A donor in an oblate valley and a parabolic well

The masses along x, y and z are 1, 1 and 0.5. In effective atomic units H = ½p_x² + ½p_y² + p_z² + 0.25z² − 1/r. Enclose E, the lowest level with L_z = m = 2 and even parity under z → −z, in the 3D continuum.

Bounds are rounded outwards (lower ones down, upper ones up). Gaps and percentages come from the printed numbers.

Without the attraction the spectrum starts at E₀ = 0.5, the zero-point energy of the well.

Lowering every inverse mass to 1 and dropping the harmonic term leaves a Coulomb level with n = 3, so E ≥ −1/(2·1·3²) ≥ −0.05556. From above, the trial function r² e^(−λr) with nℓ = 3d has ⟨H⟩ = (4/7)λ² − (1/3)λ + 0.5/λ², and λ = 1 gives E ≤ 0.73810.

To prove E ≥ ε, show that H − ε has no negative eigenvalue. For a share t of the kinetic energy, write H − ε = [t(p² + λ²)/2 − 1/r] + W. The bracket is diagonal in the Sturmians, which are Coulomb functions with the common exponent λ and ⟨1/r⟩ = 1. Its entries are tλn − 1, with n = radial nodes + ℓ + 1, so only the first few are negative. W is a sum of squares ‖Xψ‖². Projecting each Xψ on a few Sturmians can only lower it, and leaves a finite matrix (Bazley–Fox).

Take t = 1, λ = 0.28 and ε = 0.21079, so that W = 0.5|p_z − ½iz|² + 0.125z² + 0.00001 in this sector, where |X|² means X†X. Drop the last term, which is positive. Let c₁ to c₈ be ψ's coefficients on (nℓ) = 3d, 4d, 5d, 5g, 6d, 6g, 7d, 7g. The bracket is nonnegative on all others, and on these it gives
  −0.16c₁² + 0.12c₂² + 0.4c₃² + 0.4c₄² + 0.68c₅² + 0.68c₆² + 0.96c₇² + 0.96c₈².
Projected on n ≤ 5, the term in |p_z − ½iz|² adds
  31.55(c₁ − 1.291c₂ + 0.7179c₃ + 2.046c₄ − 0.1563c₅ − 0.6594c₆ + 0.003782c₇ + 0.01322c₈)²
  + 46.39(c₂ − 1.675c₃ − 1.041c₄ + 1.042c₅ + 2.269c₆ − 0.2293c₇ − 0.8017c₈)².
The term in z² adds
  34.17(c₁ − (√6/2)c₂ + (√21/7)c₃ + (5√7/7)c₄ − (√14/28)c₅ − (√70/14)c₆)²
  + 51.25(c₂ − (3√14/7)c₃ − (10√42/63)c₄ + (3√21/14)c₅ + 2.114c₆ − (√21/21)c₇ − (√2310/63)c₈)².
The sum has the diagonal 65.6, 202, 293, 359, 102, 494, 5.84, 60.6. Eliminating c₈ down to c₁ gives the pivots 60.6, 1.04, 32.0, 1.03, 37.0, 0.663, 0.301, 0.051. With no negative pivots, E ≥ 0.21079.

Now every square is projected on n ≤ N + 1 and ℓ ≤ max ℓ + 1. The upper bound is Rayleigh–Ritz's on n ≤ N, with its own λ, and both are checked in interval arithmetic.
N | max ℓ | functions | λ | t | lower | upper | gap/binding | seconds, given λ
3 | 2 | 1 | 0.9 | 0.19 | 0.373 | 0.74 | 4.8 | 0.06
4 | 3 | 2 | 1.1 | 0.13 | 0.383 | 0.70 | 4.1 | 0.07
5 | 4 | 4 | 0.9 | 0.15 | 0.399 | 0.55 | 2.0 | 0.06
7 | 6 | 9 | 1 | 0.11 | 0.411 | 0.482 | 0.92 | 0.06
9 | 8 | 16 | 1 | 0.1 | 0.4181 | 0.457 | 0.51 | 0.05
12 | 11 | 30 | 1.2 | 0.081 | 0.4210 | 0.441 | 0.26 | 0.07
16 | 15 | 56 | 1.2 | 0.079 | 0.42258 | 0.4290 | 0.083 | 0.08
22 | 19 | 108 | 1.5 | 0.056 | 0.42298 | 0.4252 | 0.029 | 0.1
30 | 23 | 198 | 2 | 0.034 | 0.423065 | 0.42378 | 0.0093 | 0.2
42 | 29 | 378 | 2.5 | 0.022 | 0.423083 | 0.42322 | 0.0018 | 0.4
57 | 37 | 684 | 3 | 0.016 | 0.423085 | 0.423100 | 2.0e-4 | 1
The binding energy obeys 0.076900 ≤ E₀ − E ≤ 0.076915, and relative gaps use its lower end. The earlier lower bounds fall short of the best upper one by 622% (heaviest mass) and 276% (the worked projection).

At N = 30 and ε = 0.423065, W = 0.483(p_x² + p_y²) + 0.983|p_z − ½iz|² + 0.00425z² + 0.000435. Without the term in p_x² + p_y², the bound is −0.36; without |p_z − ½iz|², the bound is 0.42261; without z², the bound is 0.4188.

Keeping only the lowest angular momenta, at N = 30 and the same λ, with t searched afresh:
max ℓ | its weight in ψ at N = 57 (uncertified) | lower | upper
2 | 0.6033 | 0.337 | 0.69
4 | 0.2193 | 0.373 | 0.54
6 | 0.0968 | 0.396 | 0.479
8 | 0.0437 | 0.4133 | 0.454
10 | 0.0199 | 0.4220 | 0.441

The best Ritz function's moments (uncertified), with the first trial's in brackets, are ⟨1/r⟩ ≈ 0.149 (0.333), ⟨x² + y²⟩ ≈ 71.2 (12.0), ⟨z²⟩ ≈ 0.995 (2.00), ⟨p_x² + p_y²⟩ ≈ 0.144 (0.857) and ⟨p_z²⟩ ≈ 0.251 (0.143).

Other levels, bounded the same way:
sector | level | lower | upper | level − E ≥ | ≤
m = 0, even in z | 1 | −0.124664 | −0.124613 | −0.547764 | −0.547698
m = 1, even in z | 1 | 0.317113 | 0.317114 | −0.105987 | −0.105971

Varying the coefficient of z²:
coefficient of z² | E₀ | binding at least | at most
0.04 | 0.2 | 0.073964 | 0.073966
0.16 | 0.4 | 0.076290 | 0.076333
0.25 | 0.5 | 0.076900 | 0.076915
0.64 | 0.8 | 0.0769 | 0.0780